A Schur complement for Rydberg atoms with blockade on the Petersen graph

The bonds ⟨ij⟩ are 1–2, 1–5, 1–6, 2–3, 2–7, 3–4, 3–8, 4–5, 4–9, 5–10, 6–8, 6–9, 7–9, 7–10, 8–10. Each atom is 0 or 1 (excited, at energy δ), and bonded atoms are never both excited. Each allowed flip has amplitude −g. Enclose the lowest eigenvalue E₀ for
  (a) g = 1; δ = −2
  (b) g = 1; δ = 2
  (c) g = 1; δ = 1

Bounds, including intermediate ones, are rounded outwards (lower ones down, upper ones up). Percentages come from the rounded numbers as printed.

(a) No off-diagonal element is positive, so by Perron–Frobenius some ground state is nonnegative and has every symmetry. Up to the site permutations (1 2 3 4 9 6)(5 7 8), (1 3)(4 6)(5 8) and (1 10)(2 8)(6 7), the amplitudes (with their weights) are ψ₁ on 0000000000 (1), ψ₂ on 1000000000 (10), ψ₃ on 1010000000 (30), ψ₄ on 1010001000 (10), ψ₅ on 1010000010 (20), ψ₆ on 1010000011 (5). The weight w counts the configurations that share an amplitude. H is symmetric for the squared norm Σ wψ², and ⟨H⟩ = Σ wψ(Hψ)/Σ wψ². On the amplitudes, H acts as
  (Hψ)₁ = −10ψ₂
  (Hψ)₂ = −ψ₁ − 2ψ₂ − 6ψ₃
  (Hψ)₃ = −2ψ₂ − 4ψ₃ − ψ₄ − 2ψ₅
  (Hψ)₄ = −3ψ₃ − 6ψ₄
  (Hψ)₅ = −3ψ₃ − 6ψ₅ − ψ₆
  (Hψ)₆ = −4ψ₅ − 8ψ₆

Single out ψ₆, which has the lowest diagonal entry. Call its index a, and write Hₐₖ for the coefficient of ψₖ in (Hψ)ₐ. The block Q of the other amplitudes has no positive off-diagonal element. So for any positive vector u, it exceeds the diagonal matrix of the ratios dₖ = (Qu)ₖ/uₖ by a sum of squares. Eliminating those amplitudes then proves H ≥ E, if E is below every dₖ and Σₖ HₐₖHₖₐ/(dₖ − E) ≤ Hₐₐ − E. With u = (9, 8, 9, 7, 15) the ratios are −80/9, −79/8, −89/9, −69/7, −39/5, and E = −9.91 passes:
  4/(−39/5 + 9.91) ≤ 1.8958 ≤ −8 + 9.91 = 1.91.

For an upper bound, ψ = (5, 5, 6, 5, 10, 21) has Hψ = (−50, −51, −59, −48, −99, −208) and ⟨H⟩ = (−250 − 2550 − 10620 − 2400 − 19800 − 21840)/(25 + 250 + 1080 + 250 + 2000 + 2205) = −5746/581 ≤ −9.8898. Second-order perturbation theory, Hₐₐ − Σₖ HₐₖHₖₐ/(Hₖₖ − Hₐₐ), gives −8 − 2 = −10, provably too low.

Hence −9.91 ≤ E₀ ≤ −9.8898, a gap of 1.1% of the trial energy's depth below the best unsymmetrized configuration (at −8). Numerically (uncertified) E₀ ≈ −9.8916, so the lower bound has 91% of the slack.

(b) Now
  (Hψ)₁ = −10ψ₂
  (Hψ)₂ = −ψ₁ + 2ψ₂ − 6ψ₃
  (Hψ)₃ = −2ψ₂ + 4ψ₃ − ψ₄ − 2ψ₅
  (Hψ)₄ = −3ψ₃ + 6ψ₄
  (Hψ)₅ = −3ψ₃ + 6ψ₅ − ψ₆
  (Hψ)₆ = −4ψ₅ + 8ψ₆

Single out ψ₁. With u = (4, 2, 1, 1, 1) the ratios are −1, −3/2, 0, −1, 4, and E = −3.75 passes:
  10/(−1 + 3.75) ≤ 3.6364 ≤ 3.75.

With u = (11, 4, 2, 2, 1) the ratios are −2/11, −3, 0, −1/2, 0, and E = −3.26 passes:
  10/(−2/11 + 3.26) ≤ 3.2487 ≤ 3.26.

For an upper bound, ψ = (28, 9, 3, 1, 1, 0) has Hψ = (−90, −28, −9, −3, −3, −4) and ⟨H⟩ = (−2520 − 2520 − 810 − 30 − 60)/(784 + 810 + 270 + 10 + 20) = −2970/947 ≤ −3.1362. Second-order perturbation theory gives −5, provably too low.

Hence −3.26 ≤ E₀ ≤ −3.1362, a gap of 3.9% of the trial energy's depth below the best unsymmetrized configuration (at 0). Numerically E₀ ≈ −3.1412, so the lower bound has 96% of the slack.

(c) Now
  (Hψ)₁ = −10ψ₂
  (Hψ)₂ = −ψ₁ + ψ₂ − 6ψ₃
  (Hψ)₃ = −2ψ₂ + 2ψ₃ − ψ₄ − 2ψ₅
  (Hψ)₄ = −3ψ₃ + 3ψ₄
  (Hψ)₅ = −3ψ₃ + 3ψ₅ − ψ₆
  (Hψ)₆ = −4ψ₅ + 4ψ₆

Single out ψ₁. With u = (4, 2, 1, 1, 1) the ratios are −2, −7/2, −3, −4, 0, and E = −4.32 passes:
  10/(−2 + 4.32) ≤ 4.3104 ≤ 4.32.

With u = (9, 4, 2, 2, 1) the ratios are −5/3, −4, −3, −7/2, −4, and E = −4.11 passes:
  10/(−5/3 + 4.11) ≤ 4.0928 ≤ 4.11.

For an upper bound, ψ = (22, 9, 4, 2, 2, 1) has Hψ = (−90, −37, −16, −6, −7, −4) and ⟨H⟩ = (−1980 − 3330 − 1920 − 120 − 280 − 20)/(484 + 810 + 480 + 40 + 80 + 5) = −850/211 ≤ −4.0284. Second-order perturbation theory gives −10, provably too low.

Hence −4.11 ≤ E₀ ≤ −4.0284, a gap of 2.0% of the trial energy's depth below the best unsymmetrized configuration (at 0). Numerically E₀ ≈ −4.0357, so the lower bound has 91% of the slack.